Exact dimer ground states of a spin-(1, 1, ½, ½, ½) chain with two dimers and a lone spin per cell

Each cell n ∈ ℤ has spins aₙ, bₙ, cₙ, dₙ and fₙ of lengths 1, 1, ½, ½ and ½ (ħ = 1), in that order. With Tₙ = aₙ + bₙ and Uₙ = cₙ + dₙ,

H = D + λV, D = Σₙ [0.5 Tₙ² + 0.5 Uₙ²], V = Σₙ [fₙ·Tₙ₊₁ + cₙ·Tₙ + fₙ·Uₙ − bₙ₊₁·Uₙ].

Singlets on these dimers have energy 0. Bracket the range −λ₋ ≤ λ ≤ λ₊ in which no state is lower.

Bounds are rounded outwards (lower ones down, upper ones up), but values after ≈ are rounded to the nearest. Percentages come from the printed bounds.

If C is a spin, or a sum of spins, outside a dimer of total spin T, and has length at most ℓ, then −r T²/2 ≤ C·T ≤ ℓ T²/2, with r = 1 for ℓ = ½ and ℓ + 1 otherwise, the triplet being the worst case. H ≥ 0 as long as each dimer's term in D pays for its terms in λV.

For λ > 0, the terms of V, grouped by dimer, obey (fₙ₋₁ + cₙ)·Tₙ ≥ −2 Tₙ²/2 and fₙ·Uₙ − bₙ₊₁·Uₙ ≥ −(1 + 1) Uₙ²/2, so λ₊ ≥ 1/2. H is also the sum of the translates of

0.5 T₂² + 0.425 U₁² + 0.075 U₂² + λ[f₁·T₂ + c₂·T₂ + f₁·U₁ − b₂·U₁],

which on c₁…d₂ first turns negative at |λ| = 0.5499 for total spin ½, 0.5991 for 3/2, 0.8839 for 5/2 and 1.8646 for 7/2 (and no sooner for any other), so λ₊ ≥ 0.549.

Any state with ⟨λV⟩ < 0 wins once |λ| > ⟨D⟩/|⟨V⟩|. Trial states that gained little or nothing are left out. As a product state that repeats every two cells, couple c₁ + b₂ (spin 3/2) with a₂ to total spin ½, pointing down, so that ⟨c₁·a₂⟩ = −5/6, ⟨a₂·b₂⟩ = −5/3, ⟨cᶻ₁⟩ = −5/18, ⟨bᶻ₂⟩ = −5/9 and ⟨aᶻ₂⟩ = 1/3; likewise c₂ + b₃ with a₃, pointing up; couple d₁ with f₁ to a singlet, so that ⟨d₁·f₁⟩ = −3/4; likewise d₂ with f₂. Per cell this has ⟨D⟩ = 13/12 and ⟨V⟩ = −425/324, so λ₊ ≤ 351/425 ≈ 0.8259. The best state of a finite run, with singlets and unpolarized lone spins elsewhere, gives λ₊ ≤ 0.6525 on c₁…b₂ (total spin ½), 0.6211 on f₁…f₂ (0), 0.5675 on f₁…b₃ (0) and 0.5651 on f₁…d₃ (0). Matrix-product states of bond dimension χ give λ₊ ≤ 0.8983/1.5924 ≤ 0.5642 (χ = 16). The shares printed above for c₁…d₂ are rounded, so its optimized bound below is higher. Sharing each term among its copies in a cluster, equally or optimally, gives these lower bounds on λ₊:

best cluster tried of each length | equal shares | optimized | short of 0.5642 by | time
c₁…c₂ | 0.4999 | 0.4999 | 11% | 0.02 s
c₁…d₂ | 0.361 | 0.551 | 2.3% | 0.03 s
a₁…c₂ | 0.333 | 0.553 | 2.0% | 0.1 s
a₁…d₂ | 0.324 | 0.5542 | 1.8% | 0.8 s
c₁…b₃ | 0.428 | 0.5591 | 0.90% | 3 s

So 0.5591 ≤ λ₊ ≤ 0.5642. The lower bound comes from the row c₁…b₃, and the upper from the state with χ = 16, by separate certificates that are not printed.

For λ < 0, the terms of −V, grouped by dimer, obey −(fₙ₋₁ + cₙ)·Tₙ ≥ −Tₙ²/2 and bₙ₊₁·Uₙ − fₙ·Uₙ ≥ −(2 + 1/2) Uₙ²/2, so λ₋ ≥ 2/5. H is also the sum of the translates of

0.5 T₂² + 0.5 U₁² + λ[f₁·T₂ + c₂·T₂ + f₁·U₁ − b₂·U₁],

which on c₁…c₂ first turns negative at |λ| = 1.4841 for total spin 0, 0.7633 for 1, 0.6888 for 2 and 1.1579 for 3 (and no sooner for any other), so λ₋ ≥ 0.688.

As a product state that repeats every cell, couple d₁ + a₂ (spin 3/2) with b₂ to total spin ½, pointing up, so that ⟨d₁·b₂⟩ = −5/6, ⟨a₂·b₂⟩ = −5/3, ⟨dᶻ₁⟩ = 5/18, ⟨aᶻ₂⟩ = 5/9 and ⟨bᶻ₂⟩ = −1/3; point c₁, f₁ up. Per cell this has ⟨D⟩ = 11/9 and ⟨V⟩ = 29/18, so λ₋ ≤ 22/29 ≈ 0.7586. Finite runs give λ₋ ≤ 0.7420 on c₁…b₂ (total spin 3/2), 0.7210 on c₁…d₂ (3/2), 0.7190 on c₁…f₂ (2) and 0.7070 on c₁…b₃ (2). Matrix-product states give λ₋ ≤ 1.5160/2.1593 ≤ 0.7021 (χ = 4) and 1.4405/2.0672 ≤ 0.6969 (χ = 8). Clusters give these lower bounds on λ₋:

best cluster tried of each length | equal shares | optimized | short of 0.6969 by | time
c₁…c₂ | 0.6888 | 0.6888 | 1.2% | 0.02 s
b₁…c₂ | 0.6888 | 0.6888 | 1.2% | 0.03 s
a₁…c₂ | 0.593 | 0.6890 | 1.1% | 0.1 s
f₁…c₃ | 0.613 | 0.6890 | 1.1% | 0.4 s
c₁…b₃ | 0.657 | 0.6906 | 0.90% | 3 s

So 0.6906 ≤ λ₋ ≤ 0.6969. The lower bound comes from the row c₁…b₃, and the upper from the state with χ = 8, by separate certificates that are not printed.